Exactly solvable pieces for the SU(3) Heisenberg model on the staggered dimer cubic lattice, J = (1/3, 3/4, 1)

SU(3) spins, each with three colours, sit on the infinite staggered dimer cubic lattice. Its 3D cell has two sites (A1, A2), and A2(−1,1,1) is A2 shifted by (−1,1,1) cells. Each cell's six bonds form three symmetry classes:
class 1, J₁ = 1/3: A1–A2 (making dimers)
class 2, J₂ = 3/4: A1–A2(−1,1,1) (making dimers)
class 3, J₃ = 1: A1–A2(−1,0,0), A1–A2(0,0,1), A1–A2(−1,1,0), A1–A2(0,1,1) (making sheets)
H = Σ J Pᵢⱼ counts each bond once, and Pᵢⱼ swaps two sites' colours. Bound the ground-state energy per site, e.

Decimal bounds are rounded outwards (lower ones down, upper ones up). Gaps and percentages come from the printed numbers.

Let pₖ be the mean of ⟨P⟩ over class k. The classes have 1/2, 1/2 and 2 bonds per site, so e = (1/6)p₁ + (3/8)p₂ + 2p₃. An operator inequality on a small piece, averaged over its symmetry copies, constrains p₁, p₂ and p₃ in any state. Minimizing e under such constraints gives a lower bound. A piece's sites are numbered as listed. The sum C of all swaps within a set equals Σ (column − row) over the boxes of its Young diagram, which has at most three rows, and subsets' diagrams combine by the Littlewood–Richardson rule. Diagrams are given by row lengths, in the order of the C terms.

Single bonds allow −1 ≤ p₁, p₂, p₃ ≤ 1, so e ≥ −61/24, with the optimum p = (−1, −1, −1).

Stars.
(a) On the five-arm star {A1, A2, A2(−1,0,0), A2(0,0,1), A2(−1,1,0), A2(0,1,1)}, P₁₂+P₁₃+P₁₄+P₁₅+P₁₆ = C(1…6) − C(2…6) has minimum −2, at [3,2,1] [3,2] (C = 0, 2) and [4,1,1] [4,1] (C = 3, 5), and next −1, for example at [2³] [2,2,1] (C = −3, −2). Its bonds 1–2 (class 1) and 1–3, 1–4, 1–5, 1–6 (class 3) give p₁ + 4p₃ ≥ −2, which the last optimum's −5 violates.
(b) The five-arm star {A1, A2(−1,0,0), A2(0,0,1), A2(−1,1,0), A2(0,1,1), A2(−1,1,1)} has the levels of (a). Its bonds 1–6 (class 2) and 1–2, 1–3, 1–4, 1–5 (class 3) give p₂ + 4p₃ ≥ −2, which the last optimum's −5 violates.
(c) On the six-arm star {A1, A2, A2(−1,0,0), A2(0,0,1), A2(−1,1,0), A2(0,1,1), A2(−1,1,1)}, P₁₂+P₁₃+P₁₄+P₁₅+P₁₆+P₁₇ = C(1…7) − C(2…7) has minimum −2, at [3,3,1] [3,3] (C = 1, 3), [4,2,1] [4,2] (C = 3, 5) and [5,1,1] [5,1] (C = 7, 9), and next −1. Its bonds 1–2 (class 1), 1–7 (class 2) and 1–3, 1–4, 1–5, 1–6 (class 3) give p₁ + p₂ + 4p₃ ≥ −2, which the last optimum's −6 violates.
By (a), (b) and (c), e = (1/8)(p₁ + 4p₃) + (1/3)(p₂ + 4p₃) + (1/24)(p₁ + p₂ + 4p₃) ≥ −1/4 − 2/3 − 1/12 = −1, now at p = (0, 0, −1/2).

Complete multipartite pieces.
(d) On the square {A1, A1(1,0,0), A2, A2(0,1,1)} (opposite corners first), P₁₃+P₁₄+P₂₃+P₂₄ = C(1…4) − C(3,4) − C(1,2) has minimum −2, at [2,1,1] [2] [1,1] (C = −2, 1, −1) and [2,2] [2] [2] (C = 0, 1, 1), up to swapping like groups of sites, and next 0, for example at [2,1,1] [1,1] [1,1] (C = −2, −1, −1). Its bonds 1–3 (class 1), 2–4 (class 2) and 1–4, 2–3 (class 3) give p₁ + p₂ + 2p₃ ≥ −2, which the last optimum's −1 satisfies.
They gain nothing, as p = (0, 0, −1/2) still satisfies both inequalities kept for these pieces. The other is 4p₃ ≥ −2, from equal weights on the square {A1, A1(0,1,0), A2(−1,1,0), A2(0,1,1)} (opposite corners first).

Trial states give upper bounds.
A group of n sites, antisymmetrized in n colours, has P = −1 inside. Between groups of n and m sites with s colours in common, ⟨P⟩ = s/(nm).
Colour {A1, A2(0,1,1)} with 1,2, {A2, A1(0,−1,−1)} with 2,3, {A1(0,0,1), A2(−1,0,1)} with 1,2, {A2(0,0,1), A1(1,0,1)} with 1,3, {A1(0,−1,1), A2(0,0,2)} with 1,3 and {A1(0,0,3), A2(−1,0,3)} with 2,3, and repeat by (1,0,2), (1,−1,−1) and (0,2,0). Then p₁ = 1/4, p₂ = 1/4 and p₃ = (6 × (−1) + 18 × 1/4)/24 = −1/16, so e ≤ 1/96 < 0.0105.
Colour {A1, A1(0,−1,0), A2(0,0,1)} with 1,2,3 and {A2, A2(0,−1,0), A1(0,−1,−1)} with 1,2,3, and repeat by (1,0,0), (1,−1,1) and (0,1,2). Then p₁ = 1/3, p₂ = 1/3 and p₃ = (4 × (−1) + 8 × 1/3)/12 = −1/9, so e ≤ −1/24 < −0.0416.
Random colours have e = 61/72, and the second state gains 8/9 on that.

Each row keeps the pieces above it, except in the last column. Gaps run from the exact fractions above to the −1/24 of the second state, relative to that gain.
pieces added | inequalities kept for these pieces (the strongest for each left side) | e ≥ | gap | e ≥ from these and single bonds
single bonds | 6 | −2.5417 | 281% | −2.5417
stars | 13 | −1.0000 | 108% | −1.0000
complete multipartite pieces | 2 | −1.0000 | 108% | −1.3750
The last column also rests on:
  for complete multipartite pieces, e = (5/24)p₂ + (1/6)(p₁ + p₂ + 2p₃) + (5/12)(4p₃) ≥ −5/24 − 1/3 − 5/6 = −11/8
Of the inequalities kept in all rows together, ten aren't printed above, as no bound in the table needs them.

So −1.0000 ≤ e ≤ −0.0416. The second state leaves slack 17/9 in (a), 17/9 in (b) and 20/9 in (c). Multiplied by 1/8, 1/3 and 1/24, that is 24.6%, 65.7% and 9.7% of the gap of 23/24. With e ≤ −1/24, single bonds and the lettered inequalities force −0.750 ≤ p₃ ≤ 0.250.

With unweighted pieces alone, the bound depends on the number of colours as follows:
colours | inequalities that decide | e ≥
2 | p₁ + 4p₃ ≥ −1 (five-arm star); p₂ + 4p₃ ≥ −1 (five-arm star); p₁ + p₂ + 4p₃ ≥ −1 (six-arm star) | −1/2
3 | p₁ + 4p₃ ≥ −2 (five-arm star); p₂ + 4p₃ ≥ −2 (five-arm star); p₁ + p₂ + 4p₃ ≥ −2 (six-arm star) | −1
4 | p₁ + 4p₃ ≥ −3 (five-arm star); p₂ + 4p₃ ≥ −3 (five-arm star); p₁ + p₂ + 4p₃ ≥ −3 (six-arm star) | −3/2
5 | p₁ + 4p₃ ≥ −4 (five-arm star); p₂ + 4p₃ ≥ −4 (five-arm star); p₁ + p₂ + 4p₃ ≥ −4 (six-arm star) | −2
6 | p₂ ≥ −1 (bond); p₃ ≥ −1 (bond); p₁ + p₂ + 4p₃ ≥ −5 (six-arm star) | −19/8
8 | p₁ ≥ −1 (bond); p₂ ≥ −1 (bond); p₃ ≥ −1 (bond) | −61/24